Chiral Rabi model with a cross-Kerr term: which of two sectors lies lower

A doublet (σz = ±1, σ₊ = σ₋† = |↑⟩⟨↓|) couples to untruncated oscillators a and b. In units of a's quantum,
H = a†a + b†b + 1.5σz + 0.25a†a b†b + 0.2(aσ₊ + a†σ₋) + 0.2(b†σ₊ + bσ₋).
E₁ is the lowest energy among the states that H connects to |0,0,↓⟩ (no quanta in a, none in b), and E₂ the same for |0,1,↓⟩. Enclose E₂ − E₁.

Bounds are rounded outwards (lower ones down, upper ones up), and pivots are rounded down. Gaps come from the printed numbers.

First sector. aσ₊ annihilates |0,0,↓⟩, and b†σ₊ and a†σ₋ alternately generate |0,0,↓⟩, |0,1,↑⟩, |1,1,↓⟩, |1,2,↑⟩, |2,2,↓⟩, …. In this chain d(n) = ⟨n|H|n⟩ and β(n) = ⟨n−1|H|n⟩², counting sites from 0.
|j,j,↓⟩: d(2j) = j + j − 1.5 + 0.25j² = 0.25j² + 2j − 1.5, β(2j) = 0.04j.
|j,j+1,↑⟩: d(2j+1) = j + (j+1) + 1.5 + 0.25j(j+1) = 0.25j² + 2.25j + 2.5, β(2j+1) = 0.04(j+1).
Thus d = −1.5, 2.5, 0.75, 5, 3.5, 8, 6.75, 11.5, … and β = 0, 0.04, 0.04, 0.08, 0.08, 0.12, 0.12, 0.16, ….

Second sector. aσ₊ annihilates |0,1,↓⟩, and b†σ₊ and a†σ₋ alternately generate |0,1,↓⟩, |0,2,↑⟩, |1,2,↓⟩, |1,3,↑⟩, |2,3,↓⟩, ….
|j,j+1,↓⟩: d(2j) = j + (j+1) − 1.5 + 0.25j(j+1) = 0.25j² + 2.25j − 0.5, β(2j) = 0.04j.
|j,j+2,↑⟩: d(2j+1) = j + (j+2) + 1.5 + 0.25j(j+2) = 0.25j² + 2.5j + 3.5, β(2j+1) = 0.04(j+2).
Thus d = −0.5, 3.5, 2, 6.25, 5, 9.5, 8.5, 13.25, … and β = 0, 0.08, 0.04, 0.12, 0.08, 0.16, 0.12, 0.2, ….

In the first sector, ψ = (20, −1) has Σψ² = 401 and Σdψ² = −600 + 2.5 = −597.5, and the links subtract 2(20√0.04) ≥ 8, so ⟨H⟩ ≤ (−597.5 − 8)/401 ≤ −1.509. For any weight q > 0, a link can lower the energy by at most qψ(n)² + (β/q)ψ(n−1)², by a completed square. So H ≥ diag R, with R(n) = d(n) − q(n) − β(n+1)/q(n+1) and q(0) = 0. In the second sector, q(2j) = 1.6j and q(2j+1) = 1.6(j+2) give
R(2j) = 0.25j² + 2.25j − 0.5 − 1.6j − 0.025 = 0.25j² + 0.65j − 0.525,
R(2j+1) = 0.25j² + 2.5j + 3.5 − 1.6(j+2) − 0.025 = 0.25j² + 0.9j + 0.275.
Beyond site 3, R(n) ≥ R(4) = 1.775 ≥ x = −0.521, so there the pivots of H − x, eliminated inwards by p(n) = d(n) − x − β(n+1)/p(n+1), are at least q(n). From q(4) = 3.2, rounding down:
p(3): 6.771 − 0.08/3.2 → 6.746
p(2): 2.521 − 0.12/6.746 → 2.503
p(1): 4.021 − 0.04/2.503 → 4.005
p(0): 0.021 − 0.08/4.005 → 0.001
All are positive, so E₂ ≥ −0.521 > −1.509 ≥ E₁.

Conversely, for E₂, ψ = (20, −1) has Σψ² = 401 and Σdψ² = −200 + 3.5 = −196.5, and the links subtract 2(20√0.08) ≥ 11.31, so ⟨H⟩ ≤ (−196.5 − 11.31)/401 ≤ −0.518. For E₁, q(2j) = 2j and q(2j+1) = 2(j+1) give
R(2j) = 0.25j² + 2j − 1.5 − 2j − 0.02 = 0.25j² − 1.52,
R(2j+1) = 0.25j² + 2.25j + 2.5 − 2(j+1) − 0.02 = 0.25j² + 0.25j + 0.48.
Beyond site 3, R(n) ≥ R(4) = −0.52 ≥ x = −1.512, and from q(4) = 4:
p(3): 6.512 − 0.08/4 → 6.492
p(2): 2.262 − 0.08/6.492 → 2.249
p(1): 4.012 − 0.04/2.249 → 3.994
p(0): 0.012 − 0.04/3.994 → 0.001
Hence 0.988 ≤ E₂ − E₁ ≤ −0.518 + 1.512 = 0.994.

With more digits, and the two gaps' sum relative to the splitting of about 0.990:
last site kept | E₁ | E₂ | both gaps/splitting | decided | time
1 | [−1.510025, −1.509975] | [−0.52003, −0.51990] | 1.8e-4 | yes | 8 ms
2 | [−1.51001964, −1.51001923] | [−0.51998028, −0.51997948] | 1.2e-6 | yes | 7 ms
3 | [−1.5100194793, −1.5100194784] | [−0.5199800497, −0.5199800476] | 3.0e-9 | yes | 7 ms
So 0.9900394287 ≤ E₂ − E₁ ≤ 0.9900394317 from the last row, against 1 without the coupling. The last row's upper states have ⟨a†a⟩ ≈ 1.99e-5, ⟨b†b⟩ ≈ 0.00252 and ⟨σz⟩ ≈ −0.995, against ⟨a†a⟩ ≈ 3.18e-5, ⟨b†b⟩ ≈ 1.00 and ⟨σz⟩ ≈ −0.990 (uncertified).

With the couplings scaled by λ:
λ | E₂ − E₁
0.25 | [0.999, 1.000]
0.5 | [0.997, 0.998]
0.75 | [0.994, 0.995]
1 | [0.990, 0.991]
1.25 | [0.984, 0.985]
1.5 | [0.977, 0.978]
2 | [0.960, 0.961]